Sobolev's inequality for an ellipsoidal well

A particle in three dimensions has H = −∇² − λv (ħ²/2m = 1), with v = s e^(−s) and s² = x² − xy + y² + z². Enclose the coupling λ* above which it binds.

Bounds are rounded outwards (lower ones down, upper ones up). Their gap and ratio come from the rounded numbers as printed.

Sobolev's inequality ∫|∇ψ|² ≥ 3(π/2)^(4/3)‖ψ‖₆² and Hölder's exclude binding while λ(∫v^(3/2))^(2/3) ≤ 3(π/2)^(4/3). The form s² has the matrix [[1, −1/2, 0], [−1/2, 1, 0], [0, 0, 1]], with determinant 3/4 and trace 3. As ∫s²v^(3/2) ds = 35√6·√π/81, ∫v^(3/2) = 4π·(35√6·√π/81)/√(3/4) = 280√2·π^(3/2)/81, and λ* ≥ 3(6561π/2508800)^(1/3) > 0.605.

For a trial function f(s), cut off far out, |∇s|² averages to a third of the trace. Here f = (1 − e^(−s/2))/s has ∫s²f′² ds = 1/4 and ∫s²vf² ds = 13/36, so λ* ≤ 1·(1/4)/(13/36) = 9/13 < 0.693.

So 0.605 ≤ λ* ≤ 0.693, a gap of 13% of the upper bound. The bounds' ratio is 1.15, of which a factor 1.10 is the arithmetic over the geometric mean of the matrix's eigenvalues.